Delsarte–Yudin bounds for 34 quaternionic lines on ℍP³ with the frame potential (1 − r²)⁴

N = 34 lines in quaternionic 4-space act as classical particles. Unit vectors x and y have the distance r = √(1 − |⟨x,y⟩|²). The energy E sums (1 − r²)⁴ over all 561 pairs, and E₀ is its minimum.

Bounds are rounded outwards (lower ones down, upper ones up). Gaps come from the printed bounds, and shares of the gap are rounded so that they add up.

With t = |⟨x,y⟩|², a pair has f(t) = t⁴. The zonal polynomials of ℍP³ are P₁ = (4t − 1)/3, P₂ = (15t² − 9t + 1)/7, P₃ = (55t³ − 55t² + 15t − 1)/14, P₄ = (1001t⁴ − 1430t³ + 660t² − 110t + 5)/126, … By the addition theorem, each structure factor S_k = 1 + (1/17) Σ_pairs P_k(t) is a sum of squares. For h = Σ c_k P_k,
E = 578 c₀ − 17 h(1) + Σ_pairs (f − h) + 17 Σ_(k≥1) c_k S_k,
so E₀ ≥ 578 c₀ − 17 h(1) if h ≤ f and c₁, c₂, … ≥ 0.

Where should h touch f? The uniform moments are ⟨t^j⟩ = 1/4, 1/12, 1/30, … If S₁ to S_m vanished, a particle's 33 partners would have Σ t^j = 34⟨t^j⟩ − 1 = 15/2, 11/6, 2/15, … up to j = m. Rule m, the Gauss or Radau quadrature for these sums, puts w partners at each root t of a polynomial. As f's derivatives are nonnegative, its Hermite interpolant there is an h ≤ f. Each has c_k ≥ 0, and proves E₀ ≥ 17 Σ w f. The last column is the rule's own 1 + Σ w P_(m+1)(t), which no real configuration can make negative. All entries are calculated from the unrounded t and w.
m | polynomial | t (w) | f(t) | lower bound | S_(m+1)
1 | 22t − 5 | 5/22 (33) | 0.002668 | 1.496 | −0.28
2 | t(45t − 11) | 0 (2.32), 0.244 (30.68) | 0, 0.003570 | 1.8623 | 1.2
At m = 3, 45t² + 99t − 25 has a root outside (0, 1). Rule 2 has S₄ = 1.1, S₅ = 0.84, S₆ = 1.1, S₇ = 0.99, S₈ = 1.0, and nothing negative up to k = 14, so by duality those degrees add nothing.

For an explicit h of degree 2, round the nodes to 0, 0.25, 0.25 (doubled where h is tangent). Calculated unrounded and shown to 7 decimals, f's divided differences are
order 0: 0, 0.0039063, 0.0039063
order 1: 0.015625, 0.0625
order 2: 0.1875
h = 0.015625t + 0.1875t(t − 0.25)
= −0.03125t + 0.1875t²
= 0.0078125 + 0.0609375 P₁ + 0.0875 P₂.
Here f − h = t(t − 0.25)² f⁽³⁾(ξ)/6 ≥ 0, h(1) = 0.15625 and E₀ ≥ 1.859.

The best of 1000 numerical descents has, numerically, 9 kinds of site, with t from 1×10⁻⁵ to 0.266. Its verified energy gives 1.8623 ≤ E₀ ≤ 1.9176. Relative to the upper bound, the gap is 22% at degree 1 and 2.9% at 2.

Of the remaining gap of 0.0553, Σ (f − h) supplies 67.5% (all shares are uncertified, and from unrounded values). Here the trial's pairs are assigned to the relaxed optimum's nearest shell in t:
r | partners, relaxed | partners, trial | share of gap
0.869 | 30.7 | 30.76 | 59.1%
1.000 | 2.32 | 2.24 | 8.4%
The S_k supply 32.5%. Forbidding P_k at degree 2 adds the last column to the relative gap. A 0 means zero within the solvers' tolerance.
k | c_k | relaxed S_k | trial S_k | share of gap | loss
1 | 0.0588 | 0 | 0.00012 | 0.2% | 97%
2 | 0.0837 | 0 | 0.013 | 32.3% | 19%

No slack term can exceed the gap, so a ground state has every r ≥ 0.66 (by interval bounds on the last f − h; the trial's least is 0.856) and S₁ ≤ 0.0553/(17c₁) ≤ 0.056.